Closed-form bounds for a C₁₂H₁₂ non-Kekulé diradical with one hexagon in the Hubbard model

The molecule is C₁₂H₁₂, with the SMILES [CH2]c1cc([CH2])cc(C=CC=C)c1. Its 12 carbons, numbered in that order, have one π orbital each, and the 12 bonds are 1–2–3–4–5, 6–7–8–9–10–11, 2–12, 4–6 and 7–12. The Hamiltonian is H = −t Σ hᵢⱼ + U Σ nᵢ↑nᵢ↓, where hᵢⱼ = Σσ (c†ᵢσ cⱼσ + h.c.) hops along a bond. Here t = 1 and U = 2.4, so energies are in units of t.

We bracket E₀, the lowest energy of this finite lattice model with 12 π electrons, from the bond graph and its spectrum. Working figures are rounded, while bounds come from interval arithmetic.

Bounds are rounded outwards (lower ones down, upper ones up), and working figures to the nearest. Gaps and percentages come from the printed bounds.

The graph is bipartite, with the seven atoms 1, 3, 5, 6, 8, 10 and 12 on one sublattice and five on the other, so by Lieb's theorem the ground state has spin 1. Its adjacency matrix A has two zero eigenvalues, and the others are ±x, where y = x² solves y⁵ − 12y⁴ + 51y³ − 94y² + 70y − 12 = 0. So x = 2.2638, 1.7321, 1.4142, 1.2793 and 0.4883. Dropping the repulsion gives E₀ ≥ −2Σx ≥ −14.356.

At half filling the repulsion equals 1.2Σ(nᵢ − 1)². Give each atom all of its repulsion and half of each hop. Its d neighbours act as one orbital with hopping √d/2, so that star's lowest energy is 0.6 − √(0.36 + d). With three of degree 1, six of degree 2 and three of degree 3, E₀ ≥ −3×0.5662 − 6×0.9363 − 3×1.2331 = −11.0157.

Langer and Mattis's bound splits H − 7.2 by spin, into two copies of Tσ + 0.6Σsᵢ(nᵢσ − ½), where Tσ is one spin's hopping and sᵢ = 2nᵢ,−σ − 1 = ±1 is conserved. With s the diagonal matrix of those signs, each is at least −½tr√(A² + 0.36 − 0.6(As + sA)). Changing sign on one sublattice reverses only the last term, so by concavity it can be dropped:
E₀ ≥ 7.2 − tr√(A² + 0.36) ≈ 7.2 − 2(2.3420 + 1.8331 + 1.5362 + 1.4130 + 0.7736) − 2×0.6 = −9.7958, and the certified bound is E₀ ≥ −9.796.

For upper bounds, let the two spins fill the negative levels of −A with opposite staggered potentials ±Δ. At Δ = 0.7, with ω = √(x² + Δ²), each eigenvalue ±x contributes −x²/ω to the hopping energy and Δ/ω to the total staggered moment.

x | eigenvalues | ω | x²/ω | Δ/ω
2.2638 | 2 | 2.3696 | 2.1627 | 0.2954
1.7321 | 2 | 1.8682 | 1.6059 | 0.3747
1.4142 | 2 | 1.5780 | 1.2674 | 0.4436
1.2793 | 2 | 1.4583 | 1.1223 | 0.4800
0.4883 | 2 | 0.8535 | 0.2794 | 0.8202
0.0000 | 2 | 0.7000 | 0.0000 | 1.0000

The hopping energy is −12.8754, and the moment per atom is m = 0.56898. Each atom's double occupancy is (1 − mᵢ²)/4, and uneven moments only lower the total, so this spin-density wave's repulsion is at most 7.2(1 − m²) ≈ 4.8691, and E₀ ≤ −8.006. A self-consistent unrestricted determinant reaches −8.138, with |n↑ − n↓| = 0.78 (1, 5), 0.66 (11), 0.55 (3), 0.54 (6, 12), 0.52 (8), 0.48 (9), 0.45 (10), 0.34 (2, 4) and 0.33 (7) on the atoms in brackets.

A product of singlets puts the six-electron ground state on the hexagon {2, 3, 4, 6, 7, 12} (at most −4.9928) and the two-electron one on 8–9 and 10–11 (1.2 − √5.44 = −1.1324 each), and leaves one electron on each of atoms 1 and 5. The other four bonds average to zero, so E₀ ≤ −7.257.

With the unrestricted determinant, −9.796 ≤ E₀ ≤ −8.138, a gap of 20% of that state's binding energy from separate atoms. Redoing the closed-form constructions at other U gives:

U | E₀ ≥ | ≤ spin-density wave | ≤ product of singlets | gap to the best of these
0.5 | −13.177 | −12.906 | −10.806 | 2.1%
1 | −12.132 | −11.485 | −9.724 | 5.6%
2 | −10.388 | −8.888 | −7.881 | 17%
4 | −7.888 | −5.495 | −5.325 | 44%
8 | −5.098 | −2.931 | −2.992 | 70%
16 | −2.855 | −1.491 | −1.552 | 84%